A correlation in the three-state Potts ferromagnet on the kagome lattice

The infinite kagome lattice has sites A, B and C in each cell (x,y). The bonds are A–B, A–B(−1,0), A–C, A–C(0,−1), B–C, B–C(1,−1) and their translates, where a bare letter means cell 0. Each site has one of the colours a, b, c, and δᵢⱼ is 1 for equal colours and 0 otherwise. The Boltzmann weight has a factor (3/2)^δᵢⱼ for each bond. Bound ⟨δᵢⱼ⟩ on sites A and B(−1,0), averaged over the lattice's symmetries, in any periodic Gibbs state.

Bounds are rounded outwards (lower ones down, upper ones up), and the gaps between them come from the printed numbers.

Averaging over lattice symmetries and permuting the colours keeps a state Gibbs. In a Gibbs state any finite set of free sites has Boltzmann probabilities given its boundary (the Dobrushin–Lanford–Ruelle equations), but the boundary's distribution is unknown. So any quantity's average lies between its least and greatest conditional mean, and terms that average to zero by symmetry may be added to it first. The tables give these conditional means, with one boundary state for each distinct row of means, and in each ⟨X⟩ is the wanted average.

Let site 0 = A be free, with the boundary 1 = B, 2 = B(−1,0), 3 = C, 4 = C(0,−1). Take X = (δ₀₁ + δ₀₂ + δ₀₃ + δ₀₄)/4 and Y = (δ₁₃ + δ₂₄)/2. By symmetry ⟨X⟩ = ⟨Y⟩.
boundary | odds a:b:c | X | Y | X + (4/9)(X − Y)
aaaa | 81:16:16 | 81/113 | 1 | 601/1017
aaab | 27:12:8 | 93/188 | 1/2 | 0.492
aabb | 9:9:4 | 9/22 | 0 | 0.5909
aabc | 3:2:2 | 5/14 | 0 | 0.516
abab | 9:9:4 | 9/22 | 1 | 0.146
abac | 3:2:2 | 5/14 | 1/2 | 0.294
X is least at aabc and abac, so ⟨X⟩ ≥ 5/14. X + (4/9)(X − Y) is greatest at aaaa, so ⟨X⟩ ≤ 601/1017.

Let sites 0 = B(−1,0) and 1 = A be free, with the boundary 2 = A(−1,0), 3 = C(−1,0), 4 = C(0,−1), 5 = B, 6 = C. Take X = δ₀₁, Y = (δ₀₂ + δ₀₃ + δ₀₄ + δ₁₄ + δ₁₅ + δ₁₆ + δ₂₃ + δ₅₆)/8, V = (δ₂₃ + δ₅₆)/2 and W = (δ₀₄ + δ₁₄)/2. By symmetry ⟨X⟩ = ⟨Y⟩, ⟨X⟩ = ⟨V⟩ and ⟨W⟩ = ⟨V⟩.
boundary | X | Y | V | W | X + (62/15)(X − Y) − (43/14)(X − V) + (39/23)(W − V) | X + (7/3)(X − Y) − (9/7)(X − V) + (16/27)(W − V)
aaaaa | 0.56443 | 0.75236 | 1 | 0.66981 | 0.566 | 0.490
aaaab | 51/103 | 0.5341 | 1/2 | 0.5841 | 0.492 | 0.460
aaabb | 21/50 | 0.64039 | 1 | 0.49105 | 0.427 | 0.350
aaabc | 3/7 | 167/344 | 1/2 | 151/301 | 0.416 | 0.389
aabaa | 7/15 | 131/228 | 1 | 88/285 | 0.487 | 0.491
aabab | 62/141 | 0.44238 | 1/2 | 113/282 | 0.446 | 0.452
aabac | 3/7 | 31/76 | 1/2 | 43/133 | 0.434 | 0.464
aabbc | 9/22 | 0.4363 | 1/2 | 339/836 | 0.416 | 0.406
aabcc | 162/415 | 185/332 | 1 | 132/415 | 0.417 | 0.381
abaab | 7/15 | 37/114 | 0 | 47/95 | 0.460 | 0.491
abaac | 387/851 | 0.3226 | 0 | 423/851 | 0.447 | 0.473
ababc | 3/7 | 43/152 | 0 | 55/133 | 0.416 | 0.463
abcab | 3/7 | 1/4 | 0 | 1/3 | 1405/3381 | 0.49175
X + (62/15)(X − Y) − (43/14)(X − V) + (39/23)(W − V) is least at abcab, so ⟨X⟩ ≥ 1405/3381. X + (7/3)(X − Y) − (9/7)(X − V) + (16/27)(W − V) is greatest at abcab, so ⟨X⟩ ≤ 0.4918.

Let sites 0 = C(0,−1), 1 = B(−1,0) and 2 = A be free, with the boundary 3 = A(0,−1), 4 = B(0,−1), 5 = A(−1,0), 6 = C(−1,0), 7 = B, 8 = C. Take X = (δ₀₁ + δ₀₂ + δ₁₂)/3 and Y = (δ₃₄ + δ₅₆ + δ₇₈)/3. By symmetry ⟨X⟩ = ⟨Y⟩.
boundary | X | Y | X − (1/33)(X − Y) | X + (1/14)(X − Y)
aaaaaa | 0.5253 | 1 | 0.540 | 0.4914
aaaaab | 0.4828 | 2/3 | 0.488 | 0.470
aaaabb | 0.441 | 1 | 0.458 | 0.401
aaaabc | 0.4454 | 2/3 | 0.452 | 0.430
aaabab | 0.460 | 1/3 | 0.456 | 0.469
aaabac | 0.4537 | 1/3 | 0.450 | 0.462
aaabbb | 101/230 | 2/3 | 0.446 | 0.423
aaabbc | 0.4345 | 1/3 | 0.431 | 0.442
aaabcc | 384/905 | 2/3 | 0.432 | 0.407
aabbcc | 0.405 | 1 | 0.423 | 0.363
aabcbc | 0.4254 | 1/3 | 0.423 | 0.432
ababab | 169/369 | 0 | 0.444 | 0.491
ababac | 0.4437 | 0 | 0.430 | 0.475
abacbc | 0.4354 | 0 | 0.4222 | 0.467
X − (1/33)(X − Y) is least at abacbc, so ⟨X⟩ ≥ 0.4222. X + (1/14)(X − Y) is greatest at aaaaaa, so ⟨X⟩ ≤ 0.4914.

Using every such identity gives a linear program for the boundary states' probabilities. Each row below adds one set of free sites, which replaces any that it contains. Gaps are relative to |⟨δᵢⱼ⟩ − 1/3|, the distance from random states, which is 0.112 at the last row's midpoint.
region added | unknowns | ⟨δᵢⱼ⟩ ≥ | ⟨δᵢⱼ⟩ ≤ | gap | time
each single site | 8 | 0.357 | 0.591 | 209% | <0.01 s
B(−1,0), A | 25 | 0.420 | 0.492 | 64% | <0.01 s
C(0,−1), B(−1,0), A | 31 | 0.423 | 0.492 | 62% | <0.01 s
A, B, A(1,0) | 101 | 0.428 | 0.475 | 42% | 0.04 s
A, C, B(−1,1), A(0,1) | 365 | 0.438 | 0.453 | 13% | 0.7 s
B(0,−1), C(0,−1), A(1,−1), A, B | 561 | 0.438 | 0.453 | 13% | 4 s
B(0,−1), C(0,−1), A(1,−1), C(1,−1), A, B | 387 | 0.438 | 0.453 | 13% | 2 s

In row 4, the range is [0.405, 0.526] from one region and its own symmetries alone, the same with identities between single sites and [0.427, 0.475] with those between pairs. With the weight (3/2)^(δᵢⱼ) changed to w^(δᵢⱼ), row 4 gives [0.364, 0.367] at w = 8/7, [0.385, 0.396] at w = 5/4, [0.486, 0.681] at w = 2 and [0.549, 0.928] at w = 3.